Free energy of the spin-½ XY antiferromagnet in a field on the square-kagome lattice with two types of bond at T = 4

The infinite square-kagome lattice has sites A to F in each cell (x,y). With a bare letter meaning cell 0, the bonds of type 1 are the translates of A–C, A–F(0,−1), B–C(1,0), B–F(0,−1), C–D, C–E(−1,0), D–F and E–F; those of type 2 are the translates of A–B, A–D, B–E and D–E. Each site has Pauli matrices X, Y, Z, and H is the sum of XᵢXⱼ + YᵢYⱼ over bonds of type 1, 2 XᵢXⱼ + 2 YᵢYⱼ over bonds of type 2 and −Zᵢ over sites. Bound f = −T ln tr e^(−H/T) per site.

Bounds are rounded outwards (lower ones down, upper ones up). Gaps and their scale Δ come from the printed numbers, and Δ is rounded up.

Cover the lattice with copies of a tile of N sites. The product of their Gibbs states gives Nf ≤ −T ln tr e^(−H_tile/T) + ⟨cut bonds⟩ (Gibbs–Bogoliubov). For a lower bound, put bonds related by H's symmetries in one class, and divide each coupling in the tile by the share of its class that the tiles keep. H is then the mean of that tiling's symmetric images, and as f is concave in H, Nf is at least the scaled tile's free energy.

The tile 1 = A, 2 = B, 3 = C, 4 = D, 5 = E, 6 = F has the trace e^(3.38) + e^(3) + e^(2.88) + e^(2.88) + e^(2.69) + … ≈ 215.47, and the cut bonds average zero, so f ≤ −3.5818. Scaling 1–3, 3–4, 4–6, 5–6 by 2 makes the trace e^(3.55) + e^(3.34) + e^(3.29) + e^(3.05) + e^(3.03) + … ≈ 301.9, so f ≥ −3.8068.

These are the bounds from the tiles found to keep the most squared coupling, with times that leave out that search.
N | bonds kept | f ≥ | f ≤ | time
6 | 8 of 12 | −3.8068 | −3.5818 | 0.02 s
12 | 18 of 24 | −3.7433 | −3.5996 | 3 s

Now order the sites by y, then x, then letter. Give each a shield, a few earlier sites, and let h be its bonds to earlier sites plus its field. By strong subadditivity, f is at least the mean over sites of ⟨h⟩ − T[S(site and shield) − S(shield)]. Each term alone is at least −T ln λmax(R), where R is e^(−h/T) traced over the site.
A has the earlier neighbour F(0,−1), and R has eigenvalues 2.181, 2.202. Its shield then grows by B(−1,0), E(−1,0), F(1,−1).
B has the earlier neighbours A, F(0,−1), and R has eigenvalues 2.202, 2.707, 2.818, 3.324. Its shield then grows by F(1,−1), B(−1,0).
C has the earlier neighbours A, E(−1,0), B(−1,0), and R has eigenvalues 2.181 (×2), 2.202 (×2), 2.433, 2.499, 3.003, 3.026. Its shield then grows by B.
D has the earlier neighbours C, A, and R has eigenvalues 2.202, 2.707, 2.818, 3.324. Its shield then grows by B, F(1,−1).
E has the earlier neighbours D, B, and R has eigenvalues 2.063, 3.160, 3.345, 4.442. Its shield then grows by F(1,−1), F(−1,0).
F has the earlier neighbours E, D, and R has eigenvalues 2.063, 2.305, 2.348, 2.589. Its shield then grows by F(−1,0), F(1,−1).
So −(2/3) ln(2.202 × 3.324 × 3.026 × 3.324 × 4.442 × 2.589) gives f ≥ −4.50. The Markov entropy decomposition instead minimizes that mean over density matrices that agree wherever their images under H's symmetries overlap, with shields grown to k sites. Its gap to the best tiling's f ≤ −3.5996 is given relative to Δ = 0.906, the most that the best lower bound lets f lie below −T ln 2.
k | unknown averages | f ≥ | gap/Δ | time
1 | 39 | −3.7366 | 15% | 0.4 s
2 | 45 | −3.7363 | 15% | 0.3 s
3 | 135 | −3.6814 | 9.0% | 0.3 s
4 | 648 | −3.6782 | 8.7% | 2 s

These are some uncertified averages in the density matrices that attain those bounds, with a dash where none of them holds the sites.
average | k = 1 | k = 2 | k = 4
⟨XX⟩ on A, C | −0.114 | −0.114 | −0.117
⟨XX⟩ on A, B | −0.430 | −0.430 | −0.405
⟨Z⟩ on A | 0.151 | 0.151 | 0.156
⟨Z⟩ on C | 0.217 | 0.217 | 0.216
⟨XX⟩ on A, B(−1,0) | 0.118 | 0.009 | 0.014
⟨XX⟩ on F(0,−1), B(−1,0) | – | −0.060 | −0.002
⟨XX⟩ on A, E(−1,0) | 0.118 | 0.223 | 0.015
⟨XX⟩ on D, B | 0.530 | 0.530 | 0.248

For comparison, the high-temperature series −T ln 2 − (9/2)T⁻¹ + (8/3)T⁻² + (35/4)T⁻³ is no bound. It is set beside the bounds on f here.
T | k = 3 ≥ | tiles ≤ | series
16 | −11.362 | −11.332 | −11.359
8 | −6.061 | −6.008 | −6.049
4 | −3.682 | −3.599 | −3.594
2 | −2.771 | −2.658 | −1.876
1 | −2.490 | −2.343 | 6.224